Rydberg blockade on a 23-site patch of the Lieb lattice, at detuning Δ = 6

23 atoms sit on a square grid of spacing 1 (dots are empty):
  .  .  .  1  .  2  .  .
  3  4  5  6  7  8  9 10
  . 11  . 12  . 13  .  .
 14 15 16 17 18 19 20 21
  .  .  . 22  . 23  .  .
A radius of 1.6 blockades 44 pairs. No such pair may be doubly excited. In units of half the Rabi frequency, H = −Σ σˣᵢ − Δk on the allowed configurations, where k counts excited atoms and Δ = 6. Bound the lowest energy E₀.

Bounds, including those on Hψ/ψ, ⟨k⟩ and the cliques' levels, are rounded outwards (lower ones down, upper ones up). Widths come from the printed bounds.

Keeping the blockade only inside the cliques {1,6,7}, {2,8,9}, {3,4,11}, {5,12}, {10}, {13,18,19}, {14,15}, {16,17,22}, {20,21}, {23} enlarges the space, which can only lower the energy. Each clique is then a superatom whose drive grows as √size, with lowest level −(6 + √(36 + 4×3))/2 > −6.465, −(6 + √(36 + 4×2))/2 > −6.317 and −(6 + √(36 + 4×1))/2 > −6.163, so E₀ ≥ −5×6.465 − 3×6.317 − 2×6.163 = −63.602.

Off-diagonal elements are ≤ 0, so E₀ ≥ min Hψ/ψ for any ψ > 0 (Barta). The N(k) configurations with k excitations leave at most F(k) atoms free to be excited. Take ψ = 2.5ᵏ. Then Hψ/ψ (last column) is lowest for an excited set that leaves the most free:
k | N | such a set | its free atoms | F | −k/2.5 − 6k − 2.5F ≥
0 | 1 | {} | {1…23} | 23 | −57.5
1 | 23 | {10} | {1…8,11…23} | 21 | −58.9
2 | 209 | {10,21} | {1…8,11…19,22,23} | 19 | −60.3
3 | 978 | {2,10,21} | {1,3,4,5,6,11…19,22,23} | 16 | −59.2
4 | 2582 | {3,10,14,21} | {1,2,5,6,7,8,12,13,16,17,18,19,22,23} | 14 | −60.6
5 | 3971 | {2,10,13,21,23} | {1,3,4,5,6,11,12,14,15,16,17,22} | 12 | −62
6 | 3559 | {1,2,10,13,21,23} | {3,4,11,12,14,15,16,17,22} | 9 | −60.9
7 | 1818 | {2,3,10,13,14,21,23} | {1,5,6,12,16,17,22} | 7 | −62.3
8 | 505 | {1,2,10,12,13,21,22,23} | {3,4,11,14,15} | 5 | −63.7
9 | 70 | {1,2,3,10,12,13,21,22,23} | {14,15} | 2 | −62.6
10 | 4 | {1,2,3,10,12,13,14,21,22,23} | {} | 0 | −64
So this ψ gives E₀ ≥ −64.00. From above, ψ = 10.4ᵏ weights the rows by N×108.16ᵏ, mostly k = 9 (13.8%) and k = 10 (85.3%). The unrounded weights give ⟨k⟩ ≥ 9.842, so E₀ ≤ −(6 + 2/10.4)⟨k⟩ ≤ −60.94.

Now let ψ be any function of k. Barta gives E₀ ≥ −63.44 if every ratio r(k) = ψ(k+1)/ψ(k) has F(k)r(k) ≤ 63.44 − 6k − k/r(k−1). Rounding each down:
  r(0) = 63.44/23 → 2.758
  r(1) = (63.44 − 6 − 1/2.758)/21 → 2.717
  r(2) = (63.44 − 12 − 2/2.717)/19 → 2.668
  r(3) = (63.44 − 18 − 3/2.668)/16 → 2.769
  r(4) = (63.44 − 24 − 4/2.769)/14 → 2.713
  r(5) = (63.44 − 30 − 5/2.713)/12 → 2.633
  r(6) = (63.44 − 36 − 6/2.633)/9 → 2.795
  r(7) = (63.44 − 42 − 7/2.795)/7 → 2.705
  r(8) = (63.44 − 48 − 8/2.705)/5 → 2.496
  r(9) = (63.44 − 54 − 9/2.496)/2 → 2.917
and finally 63.44 − 60 − 10/2.917 ≈ 0.012 ≥ 0. This is a tridiagonal eigenproblem with squared off-diagonals (k+1)F(k) = 23, 42, 57, 64, 70, 72, 63, 56, 45, 20. Rayleigh's upper bound replaces F(k) by its mean (k+1)N(k+1)/N(k), giving 23, 2²×209/23 ≈ 36.3, 3²×978/209 ≈ 42.1, 4²×2582/978 ≈ 42.2, 5²×3971/2582 ≈ 38.4, 6²×3559/3971 ≈ 32.3, 7²×1818/3559 ≈ 25.0, 8²×505/1818 ≈ 17.8, 9²×70/505 ≈ 11.2, 10²×4/70 ≈ 5.71.

Or each excited atom brings its own factor:
atoms | neighbours | factor | true occupation ≈
10, 21 | 10: {9} | 5.72 | 0.97
3, 14 | 3: {4,11} | 3.12 | 0.48
1, 22 | 1: {5,6,7} | 5.67 | 0.97
2, 23 | 2: {7,8,9} | 5.67 | 0.97
4, 15 | 4: {3,5,11} | 3.12 | 0.48
6, 17 | 6: {1,5,7,12} | 0.31 | <0.0001
8, 19 | 8: {2,7,9,13} | 0.31 | <0.0001
9, 20 | 9: {2,8,10,13} | 0.45 | <0.0001
5, 16 | 5: {1,4,6,11,12} | 0.45 | <0.0001
7, 18 | 7: {1,2,6,8,12,13} | 0.45 | <0.0001
11 | 11: {3,4,5,14,15,16} | 0.15 | 0.0001
12 | 12: {5,6,7,16,17,18} | 5.67 | 0.97
13 | 13: {7,8,9,18,19,20} | 5.67 | 0.97
Of the 13,720 configurations, none is worse than the first of these three:
  {1,2,10,11,12,13,21,22,23} excited, none free: −54 − 6/5.67 − 2/5.72 − 1/0.15 ≥ −62.075
  {3,10,14,21} excited, {1,2,5,6,7,8,12,13,16,17,18,19,22,23} free: −24 − 2/3.12 − 2/5.72 − 6×5.67 − 4×0.45 − 4×0.31 ≥ −62.051
  {2,3,10,13,14,21,23} excited, {1,5,6,12,16,17,22} free: −42 − 3/5.67 − 2/3.12 − 2/5.72 − 3×5.67 − 2×0.45 − 2×0.31 ≥ −62.050
So E₀ ≥ −62.075, against −64.00 with one factor.

Barta's and Rayleigh's bounds, each optimized separately, with parameters counted after symmetry and widths relative to the 1.932354 that driving provably gains below −60:
  ψ(k), from the two tridiagonal eigenvalues (10 parameters): [−63.4331, −60.9505], 128%
  a factor per excited atom (13 parameters, 0.3 s): [−62.0473, −61.9323], 6.0%
  × a function of k (22 parameters, 0.4 s): [−61.9549, −61.9323], 1.2%
  × a factor per free atom (33 parameters, 4 s): [−61.93256, −61.93235], 0.011%
  × pair factors at distance 2 in the blockade graph (67 parameters, 17 s): [−61.932419, −61.932354], 0.0034%
  eigenvector (all 13,720 configurations): [−61.932355, −61.932354]

Eigenvectors also give E₀ ≥ −59.5107 at Δ = 5.75 and −64.3598 at 6.25. By concavity in Δ, the ground state's ⟨k⟩ lies between 4(61.932354 − 59.5107) = 9.686616 and 4(64.3598 − 61.932354) = 9.709784. So a measurement finds one of the 4 maximum independent sets with probability ≥ ⟨k⟩ − 9 ≥ 0.686616 (numerically 0.74).